Exactly solvable pieces for the spin-1/2 Heisenberg model on the stacked trellis lattice, J = (1, 1, 1, 1)

Spins 1/2 sit on the infinite stacked trellis lattice (identical layers directly above each other). Its 3D cell has two sites (A1, A2), and A1(1,0,0) is A1 shifted by (1,0,0) cells. Each cell's seven bonds form four symmetry classes:
class 1, J₁ = 1: A1–A1(1,0,0), A2–A2(1,0,0) (in a layer, making chains)
class 2, J₂ = 1: A1–A2, A1–A2(1,0,0) (in a layer, making chains)
class 3, J₃ = 1: A1–A2(0,1,0) (in a layer, making dimers)
class 4, J₄ = 1: A1–A1(0,0,1), A2–A2(0,0,1) (between layers, making chains)
H = Σ J Sᵢ·Sⱼ counts each bond once, with ħ = 1. Bound the ground-state energy per site, e.

Decimal bounds are rounded outwards (lower ones down, upper ones up). Gaps and percentages come from the printed numbers.

Let cₖ be the mean of ⟨S·S⟩ over class k. The classes have 1, 1, 1/2 and 1 bonds per site, so e = c₁ + c₂ + (1/2)c₃ + c₄. An operator inequality on a small piece, averaged over its symmetry copies, constrains c₁, c₂, c₃ and c₄ in any state. Minimizing e under such constraints gives a lower bound. A piece's sites are numbered as listed, and a sum of spins shares its letter with its quantum number.

Single bonds allow −3/4 ≤ c₁, c₂, c₃, c₄ ≤ 1/4, so e ≥ −21/8, with the optimum c = (−3/4, −3/4, −3/4, −3/4).

Stars.
(a) On the seven-arm star {A1, A2, A1(1,0,0), A1(−1,0,0), A1(0,0,1), A1(0,0,−1), A2(1,0,0), A2(0,1,0)}, K = S₂+…+S₈ and T = S₁+K give S₁·K = (1/2)T(T+1) − (1/2)K(K+1) − 3/8, with minimum −9/4 at (K, T) = (7/2, 3) (next −7/4 at (5/2, 2), then −5/4 at (3/2, 1)). Its bonds 1–3, 1–4 (class 1), 1–2, 1–7 (class 2), 1–8 (class 3) and 1–5, 1–6 (class 4) give 2c₁ + 2c₂ + c₃ + 2c₄ ≥ −9/4, which the last optimum's −21/4 violates.
By (a), e = (1/2)(2c₁ + 2c₂ + c₃ + 2c₄) ≥ −9/8, now at c = (−1/4, −1/4, −1/4, −1/2).

Simplices.
(b) On the triangle {A1, A2, A2(1,0,0)}, T = S₁+S₂+S₃ gives S₁·S₂ + S₁·S₃ + S₂·S₃ = (1/2)T(T+1) − 9/8, with minimum −3/4 at T = 1/2 (next 3/4 at 3/2). Its bonds 2–3 (class 1) and 1–2, 1–3 (class 2) give c₁ + 2c₂ ≥ −3/4, which the last optimum's −3/4 just meets.
They gain nothing, as c = (−1/4, −1/4, −1/4, −1/2) still satisfies the one inequality kept for these pieces.

Complete multipartite pieces.
(c) On the square {A1, A2, A1(−1,0,0), A2(1,0,0)} (opposite corners first), K = S₁+S₂, L = S₃+S₄ and T = K+L give K·L = (1/2)T(T+1) − (1/2)L(L+1) − (1/2)K(K+1), with minimum −2 at (K, L, T) = (1, 1, 0) (next −1 at (1, 1, 1)). Its bonds 1–3, 2–4 (class 1) and 1–4, 2–3 (class 2) give 2c₁ + 2c₂ ≥ −2, which the last optimum's −1 satisfies.
They gain nothing, as c = (−1/4, −1/4, −1/4, −1/2) still satisfies all 5 inequalities kept for these pieces. The others aren't listed here.

Pieces with weighted inner bonds.
(d) On the 8-site piece {A1, A1(0,0,1), A1(0,0,−1), A2(0,1,0), A2, A1(−1,0,0), A1(1,0,0), A2(1,0,0)}, K = S₅+S₆, L = S₇+S₈, M = S₂+S₃+S₄+K+L and T = S₁+M give 2S₁·M + S₇·S₈ + S₅·S₆ = T(T+1) − M(M+1) + (1/2)L(L+1) + (1/2)K(K+1) − 9/4, with minimum −4 at (K, L, M, T) = (0, 0, 3/2, 1), (0, 1, 5/2, 2) and (1, 1, 7/2, 3) (next −3), up to swapping like groups of sites. Its bonds 1–6, 1–7 (class 1), 1–5, 1–8, 5–6, 7–8 (class 2), 1–4 (class 3) and 1–2, 1–3 (class 4), counted with their weights, give 4c₁ + 6c₂ + 2c₃ + 4c₄ ≥ −4, which the last optimum's −5 violates.
The new optimum also rests on a piece of an earlier kind.
(e) On the five-arm star {A1, A1(1,0,0), A1(−1,0,0), A1(0,0,1), A1(0,0,−1), A2(0,1,0)}, K = S₂+…+S₆ and T = S₁+K give S₁·K = (1/2)T(T+1) − (1/2)K(K+1) − 3/8, with minimum −7/4 at (K, T) = (5/2, 2) (next −5/4 at (3/2, 1), then −3/4 at (1/2, 0)). Its bonds 1–2, 1–3 (class 1), 1–6 (class 3) and 1–4, 1–5 (class 4) give 2c₁ + c₃ + 2c₄ ≥ −7/4, which the last optimum's −7/4 just meets.
By (e) and (d), e = (1/6)(2c₁ + c₃ + 2c₄) + (1/6)(4c₁ + 6c₂ + 2c₃ + 4c₄) ≥ −7/24 − 2/3 = −23/24, now at c = (−5/12, −1/12, −1/4, −1/3).

Trial states give upper bounds.
Point the spins in a plane, with A1 at 0°, A2 at 105°, and turn them by 150°, 75° and 180° per cell along the three axes. Then c₁ = (1/4)cos 150°, c₂ = (1/4)cos 105°, c₃ = (1/4)cos 180° and c₄ = (1/4)cos 180°, so e ≤ −0.6562.
Put A2 down and A1 up, reversing with each step along the first or third axis. Then 2 of 2, 1 of 2, 1 of 1 and 2 of 2 bonds are antiparallel, so c = (−1/4, 0, −1/4, −1/4) and e ≤ −5/8 = −0.625.
On each antiparallel bond, with i up and j down, now apply exp(−2iθ SˣᵢSʸⱼ), and write s = sin θ, u = cos θ. These gates commute, and a partner of spin S shortens a site's mean spin by u^(2S). Summing 2S over a site's partners gives m = 6. With g = uᵐ⁻¹, a gated bond's ⟨S·S⟩ is multiplied by gᵢgⱼ + s(gᵢ + gⱼ), and any other's by u^(2S) for each partner that its ends don't share:
  c₁ = −(1/4)u¹⁰ − (1/2)su⁵
  c₂ = (1/8)u⁸ − (1/8)u¹⁰ − (1/4)su⁵
  c₃ = −(1/4)u¹⁰ − (1/2)su⁵
  c₄ = −(1/4)u¹⁰ − (1/2)su⁵
At s = 0.2, c ≈ (−0.29414, −0.04090, −0.29414, −0.29414) and e ≤ −0.7762.

Each row keeps the pieces above it, except in the last column. Gaps run from the exact fractions above to the −0.7762 of the gated state, relative to its magnitude.
pieces added | inequalities kept for these pieces (the strongest for each left side) | e ≥ | gap | e ≥ from these and single bonds
single bonds | 8 | −2.6250 | 238% | −2.6250
stars | 36 | −1.1250 | 45% | −1.1250
simplices | 1 | −1.1250 | 45% | −1.8750
complete multipartite pieces | 5 | −1.1250 | 45% | −1.7500
pieces with weighted inner bonds | 58 | −0.9584 | 23% | −1.0000
The last column also rests on:
  2c₂ + 2c₄ ≥ −2, from equal weights on the square {A1, A2(0,0,1), A2, A1(0,0,1)} (opposite corners first)
  2c₁ + 2c₄ ≥ −2, from equal weights on the square {A1, A1(1,0,1), A1(1,0,0), A1(0,0,1)} (opposite corners first)
  2c₁ + 2c₃ ≥ −2, from equal weights on the square {A1, A2(1,1,0), A1(1,0,0), A2(0,1,0)} (opposite corners first)
  c₁ + 4c₂ + 2c₃ + 4c₄ ≥ −13/4, from weights 2 (1–2, 1–3, 1–4, 1–5, 1–6) and 1 (5–6) on the 6-site piece {A1, A1(0,0,1), A1(0,0,−1), A2(0,1,0), A2, A2(1,0,0)}
  5c₁ + 4c₂ + 2c₃ + 4c₄ ≥ −17/4, from weights 2 (1–2, 1–3, 1–4, 1–5, 1–6, 1–7, 1–8) and 1 (7–8) on the 8-site piece {A1, A1(1,0,0), A1(−1,0,0), A1(0,0,1), A1(0,0,−1), A2(0,1,0), A2, A2(1,0,0)}
  for simplices, e = (1/2)c₁ + (1/2)c₃ + c₄ + (1/2)(c₁ + 2c₂) ≥ −3/8 − 3/8 − 3/4 − 3/8 = −15/8
  for complete multipartite pieces, e = (1/8)(2c₁ + 2c₂) + (3/8)(2c₂ + 2c₄) + (1/8)(2c₁ + 2c₄) + (1/4)(2c₁ + 2c₃) ≥ −1/4 − 3/4 − 1/4 − 1/2 = −7/4
  for pieces with weighted inner bonds, e = (1/16)(c₁ + 4c₂ + 2c₃ + 4c₄) + (3/16)(5c₁ + 4c₂ + 2c₃ + 4c₄) ≥ −13/64 − 51/64 = −1
Of the inequalities kept in all rows together, 90 aren't printed above, as no bound in the table needs them.

So −0.9584 ≤ e ≤ −0.7762. The gated state leaves slack 0.2793 in (e) and 0.8132 in (d). Multiplied by 1/6 and 1/6, that is 26% and 74% of the gap of 0.1822. With e ≤ −0.7762, single bonds and the lettered inequalities force −0.448 ≤ c₂ ≤ 0.099.

Varying J₂ alone also uses:
  c₁ + 4c₂ + 2c₃ + 4c₄ ≥ −13/4, as above
The bound is then a broken line:
J₂ | optimal c | e ≥
0 to 3/2 | (−1/4, −1/12, −3/4, −1/4) | −7/8 − (1/12)J₂
3/2 to 2 | (0, −3/8, −1/4, −5/16) | −7/16 − (3/8)J₂